Three proposed lower bounds for one electron and charges 3/2 and 1 at R = 0.73

In atomic units and in the continuum, h = −∇²/2 − 3/(2r₁) − 1/r₂, with the centres fixed 0.73 apart. E is its lowest level.
Test these claims.
(a) The first atom has at least −9/8, and by Newton's theorem its cloud feels at most 1/0.73 from the other centre, so E ≥ −9/8 − 1/0.73.
(b) The 1s orbital of the first centre is that atom's exact ground state, so perturbing it to first order gives E ≥ −9/8 − 1·(1 − 2.095·e^(−2.19))/0.73.
(c) exp(−3r₁/2 − r₂) has the local energy −13/8 − (3/2)·cos θ, with θ the angle at the electron. Where r₁ = r₂ = 0.73, θ = 60°, and the electron is mostly closer, so E ≥ −13/8 − 3/4.

Final and intermediate bounds are rounded outwards (lower ones down, upper ones up) unless marked otherwise, with their coefficients and those of P rounded in the safe direction. The gap comes from the printed bounds.

1. A bound that holds. Put ξ = (r₁ + r₂)/0.73, η = (r₂ − r₁)/0.73, x = (1 − η)/2 and ψ = (ξ + c)^σ·e^(βη − pξ)P(x), with σ = 1.825/(2p) − 1. Then hψ/ψ + 2p²/0.73² = (GP/P − f)/(2r₁r₂), where y = 1/(ξ + c),
f = σ[2pc + σ + 1 − 2(p(c² − 1) + cσ)y + (σ − 1)(c² − 1)y²] and GP = x(1 − x)(4(p² − β²)P + 4βP′ − P″) + (1 − 2x)((2β − 0.365)P − P′).
By Barta's inequality, P > 0 and GP ≥ P·max f prove that h is at least −2p²/R², with R the distance between the centres. P comes from the power series, and a polynomial is nonnegative on [0, 1] if its coefficients' running sums are.
At p = 0.796, σ = 1.825/1.592 − 1 ≈ 0.14636, and c = 0.93 gives f ≤ 0.3845 − 0.0083y + 0.0169y² ≤ 0.3848 for 0 < y ≤ 1/1.93.
With β = 0.2, P = 1 − 0.35x + 0.361x² − 0.032x³ + 0.04x⁴ has GP − 0.3848P = 0.0002 + 0.002894x + 0.0042958x² − 0.004232496x³ + 0.059883648x⁴ + 0.040161408x⁵ − 0.09497856x⁶, with running sums 0.0002, 0.003094, 0.0073898, 0.003157304, 0.063040952, 0.10320236, 0.0082238.
So E ≥ −2·0.796²/0.73² ≥ −2.3780.

2. A trial state. Take e^(−0.75ξ)Y with Y = 1 + 0.2η + 0.1η². The volume element is (ξ² − η²)dξ dη. So for charges Z₁ and Z₂ and a decay rate w in ξ, ⟨h⟩ = 2⟨w²(ξ² − 1) + (1 − η²)Y′²/Y² − R(Z₁ + Z₂)ξ − R(Z₁ − Z₂)η⟩/(R²⟨ξ² − η²⟩), with separate averages over ξ and η. The weight e^(−1.5ξ) on ξ > 1 gives ⟨ξ⟩ = 5/3 and ⟨ξ²⟩ = 29/9. Also
Y² = 1 + 0.4η + 0.24η² + 0.04η³ + 0.01η⁴ and (1 − η²)Y′² = 0.04 + 0.08η − 0.08η³ − 0.04η⁴.
The weight Y² has mean 1.082 on |η| < 1, and gives ⟨η⟩ = 212/1623, ⟨η²⟩ = 4019/11361 and ⟨(1 − η²)Y′²/Y²⟩ = 16/541. So
⟨h⟩ ≈ 2(0.75²·2.22222 + 0.0295749 − 1.825·1.66667 − 0.365·0.130622)/(0.73²(3.22222 − 0.353754)), and ⟨h⟩ ≤ −2.3678.

3. The claims.
(a) comes to −2.4948 (rounded up). That's true, as E ≥ −2.3780, but the argument fails. Newton's theorem needs a spherical cloud, and the electron can move towards the other centre.
(b) comes to −2.1737 (rounded down), and is false: the trial state lies at least 0.1941 below it. E is concave in the second charge, so its tangent is an upper bound.
(c) comes to −2.375, which the bounds here don't decide. The argument fails. Barta's bound needs the least local energy anywhere, however unlikely the place. On the axis beyond either centre θ = 0, which gives −25/8.

Result: −2.3780 ≤ E ≤ −2.3678. The gap is 0.43% of the trial state's total binding, 2.3678.